At which order in the interaction does each density-matrix bound fail? H₃NOH⁺, (8e, 8o)

The model geometry is Cs, with these bond lengths in Å: N–O 1.38; N–H1, N–H2 1.03; N–H3 1.03; O–H4 0.97. Angles: H3–N–O 105°, H1–N–O 113°, H4–O–N 109°. Dihedrals: H1–N–O–H4 63°, H3–N–O–H4 180°. H is the Coulomb Hamiltonian of 8 electrons in the 8 active orbitals of a ¹A′ CASSCF/def2-SVP solution, with 5 inner orbitals (4 a′, 1 a″) kept full. The orbitals listed are the canonical Hartree–Fock orbitals of this H. This finite model is defined by its integrals in double precision, and its lower bounds say nothing about the continuum.

Orbitals (Cs labels; main atomic weights):
1 (a′): σ(N–O, N–H); N 2s 29%, N 2p 27%, O 2p 21%
2 (a′): σ(O–H4); O 2p 54%, H4 1s 22%
3 (a′): σ(N–O); N 2p 46%, O 2p 41%
4 (a″): σ(N–H1, N–H2); N 2p 64%, H1/H2 1s 33%
5 (a′): σ*(N–O); O 2p 38%, N 2p 31%
6 (a′): σ*(N–H1, N–H2); H1/H2 1s 53%, N 2p 22%, non-valence 11%
7 (a″): σ*(N–H1, N–H2); H1/H2 1s 61%, N 2p 29%
8 (a′): σ*(O–H4); H4 1s 59%, O 2p 21%, non-valence 11%

The determinant Φ with occupations |22220000⟩ lies at −131.2145 hartree. E is H's lowest singlet eigenvalue, in millihartree (mEh) from there, and −E will be called the correlation energy. Now let F be Φ's Fock operator and H(λ) = F + λ(H − F), with integrals again in double precision. E(λ) is its lowest singlet eigenvalue minus ⟨Φ|H(λ)|Φ⟩. How do the lower bounds on E(λ)/λ² depend on λ?

Energy bounds are rounded outwards (lower ones down, upper ones up). The gaps and percentages that follow come from the printed numbers.

⟨H⟩ is linear in the one- and two-electron density matrices (the moments), so its minimum under conditions that every state obeys is a lower bound, here certified in interval arithmetic. The minimizing moments are called the optimum. With annihilators a, occupations n = a†a and their total N, ⟨B†B⟩ ≥ 0 for any linear combination B of monomials aa (D), a†a† (Q) or a†a (G). For aaa (T1) or a†aa (T2), the three-electron terms cancel in ⟨B†B + BB†⟩ ≥ 0. The moments are spin-invariant, and obey the sum rules ⟨X(N − 8)⟩ = ⟨XS_z⟩ = 0 for X = 1 or a†a.

The orbital energies are −1318, −1083, −1021, −1012, 261, 447, 457, 541 mEh. As λ → 0, E/λ² tends to the MP2 energy. In it, moving electrons i,j → a,b gives −c(x² + y² − xy)/Δ, with the repulsion integrals x = (i,a|j,b) and y = (i,b|j,a), the rise Δ in orbital energies, and c = 1, 2 or 4 orderings of the indices. The largest terms are:
3,3 → 5,5: (3,5|3,5) = 152, so −152²/2564 = −9.0
2,2 → 8,8: (2,8|2,8) = 171, so −171²/3248 = −9.0
4,4 → 7,7: (4,7|4,7) = 152, so −152²/2938 = −7.9
1,4 → 6,7: (1,6|4,7) = −79 and (1,7|4,6) = −36, so −4×(79² + 36² − 79×36)/3234 = −5.8
3,4 → 6,7: (3,6|4,7) = −72 and (3,7|4,6) = −28, so −4×(72² + 28² − 72×28)/2937 = −5.4
1,3 → 5,5: (1,5|3,5) = −88, so −2×88²/2861 = −5.4
2,3 → 5,8: (2,5|3,8) = 1 and (2,8|3,5) = 60, so −4×(1² + 60² − 1×60)/2906 = −4.9
From unrounded integrals, all terms add up to −85.77 (uncertified).

Bounds on E/λ², from above by the numerically exact full-CI state Ψ, with each gap as a share of that correlation energy. Pauli caps each spin orbital at one electron, and – was not solved.
λ | weight of Φ | upper | D+Pauli | DQ | DG | DQG | DQG+T1 | DQG+T1+T2
1/32 | 0.99997 | −86.323 | −88356 (102255%) | −435 (404%) | −92.93 (7.7%) | −90.10 (4.4%) | −86.892 (0.66%) | –
1/16 | 0.99989 | −86.881 | −44814 (51481%) | −434 (400%) | −93.56 (7.7%) | −90.71 (4.4%) | −87.443 (0.65%) | –
1/8 | 0.9995 | −88.0274 | −23054 (26090%) | −432 (391%) | −94.86 (7.8%) | −91.98 (4.5%) | −88.580 (0.63%) | −88.0282 (0.00091%)
1/4 | 0.9980 | −90.4390 | −12187 (13375%) | −430 (375%) | −97.62 (7.9%) | −94.68 (4.7%) | −90.999 (0.62%) | −90.4436 (0.0051%)
1/2 | 0.9910 | −95.8256 | −6766 (6961%) | −433 (352%) | −103.89 (8.4%) | −100.83 (5.2%) | −96.535 (0.74%) | −95.8569 (0.033%)
1 | 0.953 | −109.838 | −4045 (3583%) | −517 (371%) | −120.72 (9.9%) | −117.36 (6.8%) | −111.577 (1.6%) | −110.093 (0.23%)
2 | 0.516 | −176.52 | −2585 (1364%) | −1628 (822%) | −197.8 (12%) | −192.50 (9.1%) | −183.34 (3.9%) | −178.73 (1.3%)
−1/2 | 0.9941 | −78.0139 | −10467 (13317%) | −485 (522%) | −83.84 (7.5%) | −81.45 (4.4%) | −78.894 (1.1%) | −78.0258 (0.015%)
−1 | 0.980 | −71.7444 | −6148 (8469%) | −585 (715%) | −77.42 (7.9%) | −75.36 (5.0%) | −73.129 (1.9%) | −71.8095 (0.091%)
seconds at λ = 1 | – | – | 0.09 | 0.1 | 0.2 | 0.2 | 0.5 | 4.5

If a gap in E goes as λᵖ, then doubling λ multiplies the gap in E/λ² by 2ᵖ⁻².
conditions | λ | p
D+Pauli | 1/32 to 1/16 | 2 + log₂(44727.119/88269.677) = 1.0
DQ | 1/32 to 1/16 | 2 + log₂(347.119/348.677) = 2.0
DG | 1/32 to 1/16 | 2 + log₂(6.679/6.607) = 2.0
DQG | 1/32 to 1/16 | 2 + log₂(3.829/3.777) = 2.0
DQG+T1 | 1/32 to 1/16 | 2 + log₂(0.562/0.569) = 2.0
DQG+T1+T2 | 1/4 to 1/2 | 2 + log₂(0.0313/0.0046) = 4.8
To judge by these couplings: D+Pauli fails already at first order; DQ, DG, DQG and DQG+T1 get the second-order (MP2) term wrong; DQG+T1+T2 has an error that falls much faster than λ².

An eigenvalue is the least value of a condition's mean square over B with coefficients of norm 1. These are uncertified, like the moments below (– if above −10⁻⁵).
λ | 1/8 | 1/4 | 1/2 | 1 | 2 | −1/2 | −1
G at the DQ optimum | −0.013 | −0.052 | −0.20 | −1.0 | −3.0 | −0.24 | −0.87
T1 at the DQG optimum | −0.00005 | −0.00020 | −0.00081 | −0.0041 | −0.038 | −0.00058 | −0.0018
T2 at the DQG optimum | −0.00009 | −0.00036 | −0.0013 | −0.0061 | −0.053 | −0.0010 | −0.0033

At λ = 1/4, the DQ optimum violates G, for example on orbital 8 [σ*(O–H4)]. For B = a†₈↑a₈↓, B†B = (1−n₈↑)n₈↓ = n₈↓ − n₈↑n₈↓ has the rounded mean 0.000 in Ψ, but −0.002 in that optimum.

At λ = 1/4, the DQG optimum violates T1, for example on orbitals 1 [σ(N–O, N–H)], 2 [σ(O–H4)], 3 [σ(N–O)], 5 [σ*(N–O)], 6 [σ*(N–H1, N–H2)] and 8 [σ*(O–H4)]. Take B₁ = a₈↑a₃↑a₁↑, B₂ = a₅↑a₂↑a₁↑ and B₃ = a₆↑a₂↑a₁↑ (braces are anticommutators).
rounded mean of | Ψ | DQG
{B₁†, B₁} = n₁↑n₃↑n₈↑ + (1−n₁↑)(1−n₃↑)(1−n₈↑) = 1 − n₁↑ − n₃↑ − n₈↑ + n₁↑n₃↑ + n₁↑n₈↑ + n₃↑n₈↑ | 0.000313 | 0.000277
{B₂†, B₂} = n₁↑n₂↑n₅↑ + (1−n₁↑)(1−n₂↑)(1−n₅↑) | 0.000437 | 0.000255
{B₃†, B₃} = n₁↑n₂↑n₆↑ + (1−n₁↑)(1−n₂↑)(1−n₆↑) | 0.000205 | 0.000118
{B₁†, B₂} = [n₁↑ + (1−n₁↑)]a†₃↑a†₈↑a₅↑a₂↑ = a†₃↑a†₈↑a₅↑a₂↑ | −0.000197 | −0.000240
{B₁†, B₃} = [n₁↑ + (1−n₁↑)]a†₃↑a†₈↑a₆↑a₂↑ = a†₃↑a†₈↑a₆↑a₂↑ | −0.000026 | −0.000024
{B₂†, B₃} = [n₁↑n₂↑ − (1−n₁↑)(1−n₂↑)]a†₅↑a₆↑ = −(1 − n₁↑ − n₂↑)a†₅↑a₆↑ | 0.000161 | 0.000159
For B = B₁ + B₂ − B₃, the last column gives ⟨B†B + BB†⟩ = 0.000277 + 0.000255 + 0.000118 − 2×0.000240 + 2×0.000024 − 2×0.000159 = −0.000100, against 0.000291 in Ψ.

At λ = 1/4, the DQG optimum violates T2, for example on orbitals 2 [σ(O–H4)], 3 [σ(N–O)], 4 [σ(N–H1, N–H2)] and 7 [σ*(N–H1, N–H2)]. Take B₁ = a†₂↓a₇↑a₄↑ and B₂ = a†₃↓a₇↑a₄↑.
rounded mean of | Ψ | DQG
{B₁†, B₁} = (1−n₂↓)n₄↑n₇↑ + n₂↓(1−n₄↑)(1−n₇↑) = n₂↓ − n₂↓n₄↑ − n₂↓n₇↑ + n₄↑n₇↑ | 0.00007 | 0.00001
{B₂†, B₂} = (1−n₃↓)n₄↑n₇↑ + n₃↓(1−n₄↑)(1−n₇↑) | 0.00006 | −0.00001
{B₁†, B₂} = −[n₄↑n₇↑ − (1−n₄↑)(1−n₇↑)]a†₃↓a₂↓ = (1 − n₄↑ − n₇↑)a†₃↓a₂↓ | 0.00000 | −0.00004
The last column's −0.00001 for B₂ is already impossible, and the cross term makes it worse. For B = B₁ + B₂, ⟨B†B + BB†⟩ = 0.00001 − 0.00001 − 2×0.00004 = −0.00008, against 0.00013 in Ψ.

At λ = 2, the DQ optimum violates G, for example on orbitals 4 [σ(N–H1, N–H2)], 7 [σ*(N–H1, N–H2)] and 8 [σ*(O–H4)]. Take B₁ = a†₄↑a₈↓ and B₂ = a†₇↑a₈↓.
rounded mean of | Ψ | DQ
B₁†B₁ = (1−n₄↑)n₈↓ = n₈↓ − n₄↑n₈↓ | 0.016 | −0.065
B₂†B₂ = (1−n₇↑)n₈↓ = n₈↓ − n₇↑n₈↓ | 0.099 | −0.239
B₁†B₂ = −n₈↓a†₇↑a₄↑ | −0.002 | −0.638
The last column's −0.239 for B₂ is already impossible, and the cross term makes it worse. For B = B₁ + B₂, ⟨B†B⟩ = −0.065 − 0.239 − 2×0.638 = −1.580, against 0.111 in Ψ.

At λ = −1, the DG optimum violates Q, for example on orbitals 1 [σ(N–O, N–H)], 3 [σ(N–O)] and 5 [σ*(N–O)]. Take B₁ = a†₅↑a†₅↓, B₂ = a†₃↑a†₃↓ and B₃ = a†₁↑a†₁↓.
rounded mean of | Ψ | DG
B₁†B₁ = (1−n₅↑)(1−n₅↓) = 1 − n₅↑ − n₅↓ + n₅↑n₅↓ | 0.9895 | 0.9900
B₂†B₂ = (1−n₃↑)(1−n₃↓) = 1 − n₃↑ − n₃↓ + n₃↑n₃↓ | 0.0034 | 0.0030
B₃†B₃ = (1−n₁↑)(1−n₁↓) = 1 − n₁↑ − n₁↓ + n₁↑n₁↓ | 0.0013 | 0.0027
B₁†B₂ = a₅↓a₅↑a†₃↑a†₃↓ = a†₃↑a†₃↓a₅↓a₅↑ | 0.0462 | 0.0490
B₁†B₃ = a₅↓a₅↑a†₁↑a†₁↓ = a†₁↑a†₁↓a₅↓a₅↑ | 0.0251 | 0.0361
B₂†B₃ = a₃↓a₃↑a†₁↑a†₁↓ = a†₁↑a†₁↓a₃↓a₃↑ | 0.0012 | −0.0003
For B = B₁ − 10B₂ − 8B₃, the last column gives ⟨B†B⟩ = 0.9900 + 100×0.0030 + 64×0.0027 − 20×0.0490 − 16×0.0361 − 160×0.0003 = −0.1428, against 0.2791 in Ψ.

The DQ gap is 37 times the DG gap with repulsion (λ = 1), and 90 times it with attraction (λ = −1).